How much do the electrons of W⁶⁰⁺ repel?

W⁶⁰⁺ (silicon-like tungsten) has 14 electrons and a fixed nucleus, with H = Σᵢ(−½∇ᵢ² − 74/rᵢ) + W (continuum, nonrelativistic, atomic units), where W sums 1/rᵢⱼ over 91 pairs. Bound ⟨W⟩ and ⟨Σ1/rᵢ⟩ in an exact ground state, of energy E.

Bounds are rounded outwards (lower ones down, upper ones up). The gap and percentages come from the printed numbers.

The Hartree–Fock determinant [Ne] 3s² 3p² ³P gives E ≤ −11255. So for any number t, a lower bound L on H + tW gives, in the ground state, t⟨W⟩ ≥ L − E ≥ L + 11255. Smearing the 14 electrons to Gaussians of width s lowers their repulsion, and their difference from a screening charge (charges q shaped like exp(−r²/a²)) has a positive Coulomb energy. Dropping that square gives Onsager's inequality W ≥ Σᵢu(rᵢ) − D, with u(r) = maxₛ[Σq erf(r/√(a² + s²))/r − 1/(√(2π)s)] and D = ΣΣqq′/√(π(a² + a′²)). That leaves independent electrons, whose lowest levels we add up. At t = 0, (q, a) = (1.8, 0.02), (6.8, 0.061), (5.3, 0.17) gives D ≤ 936.16 (the unrounded sum of self-energies near 64.6, 302, 65.9 and cross terms near 215, 62.9, 225). At a few radii, with one term for each Gaussian and the smeared electron's self-energy last, adding the terms as rounded:

r | best s | u(r) | screened charge 74 − ru
0.01 | 0.014 | 79 + 122 + 35 − 28 = 208 | 71.9
0.02 | 0.016 | 66 + 118 + 35 − 25 = 194 | 70.1
0.05 | 0.026 | 34.9 + 97.1 + 33.8 − 15.3 = 150.5 | 66.5
0.1 | 0.046 | 17.9 + 63.6 + 30.6 − 8.7 = 103.4 | 63.7
0.2 | 0.091 | 9.0 + 33.7 + 22.7 − 4.4 = 61.0 | 61.8
0.5 | 0.25 | 3.58 + 13.52 + 10.39 − 1.60 = 25.89 | 61.1

Lower bounds on the filled levels of −½∇² − 74/r + u are 1s² −2545.86, 2s² −562.61, 2p⁶ −550.47, 3s² −232.91, 3p² −228.28, so E ≥ −10442.14 − 936.16 ≥ −11379. That gap, 124 or 1.1% of the upper bound's size, gets divided by t, so t can't be small, while a large t distorts the atom.

The ground state's kinetic energy is |E| (virial theorem), so rescaling it gives the sharper 2|E| − t⟨W⟩ ≤ 2√(|E||L|). As |E| − √(|E||L|) grows with |E| here, 11255 may stand for |E|. The table shows both versions.

t | L | ⟨W⟩, plain | ⟨W⟩, rescaled
−1 | −12169 | ≤ 914 | ≤ 897
−0.95 | −12129 | ≤ 920 | ≤ 903
−0.7 | −11927 | ≤ 960 | ≤ 947
−0.5 | −11768 | ≤ 1026 | ≤ 1015
−0.2 | −11533 | ≤ 1390 | ≤ 1382
0.5 | −11001 | ≥ 508 | ≥ 510
1 | −10636 | ≥ 619 | ≥ 627
1.5 | −10283 | ≥ 648 | ≥ 662
2 | −9943 | ≥ 656 | ≥ 676
3 | −9301 | ≥ 651 | ≥ 682
5 | −8194 | ≥ 612 | ≥ 660

At t = −1, the repulsion is gone, and L = −74²(2/2 + 8/8 + 4/18). Hence ⟨W⟩ ≤ 2(11255 − √(11255 × 12169))/(−1) ≤ 897.

At t = 3, with u and D multiplied by 4, (q, a) = (2, 0.023), (6.7, 0.074), (5.2, 0.24) gives 4D ≤ 3026.65 (the unrounded sum of self-energies near 278, 968, 180 and cross terms near 780, 195, 626) and, per electron, the lower bounds 1s² −2079.71, 2s² −262.06, 2p⁶ −225.56, 3s² −64.31, 3p² −54.30, so H + tW ≥ −6274.12 − 3026.65 ≥ −9301. Hence ⟨W⟩ ≥ 2(11255 − √(11255 × 9301))/3 ≥ 682.

So 682 ≤ ⟨W⟩ ≤ 897, around the determinant's 883. The width is 24% of that value and 1.7 times the energy gap, and rescaling removed 17% of the plain interval. The virial theorem also gives 74⟨Σ1/rᵢ⟩ = ⟨W⟩ + 2|E|, so ⟨Σ1/rᵢ⟩ is between (682 + 22510)/74 ≥ 313.4 and (897 + 22758)/74 ≤ 319.7. The determinant has 2 × 73.48 + 2 × 17.50 + 6 × 17.46 + 2 × 7.37 + 2 × 7.32 ≈ 316.1, subshell by subshell. The ratio of repulsion to nuclear attraction, ⟨W⟩/(⟨W⟩ + 2|E|), lies between 0.029 and 0.039.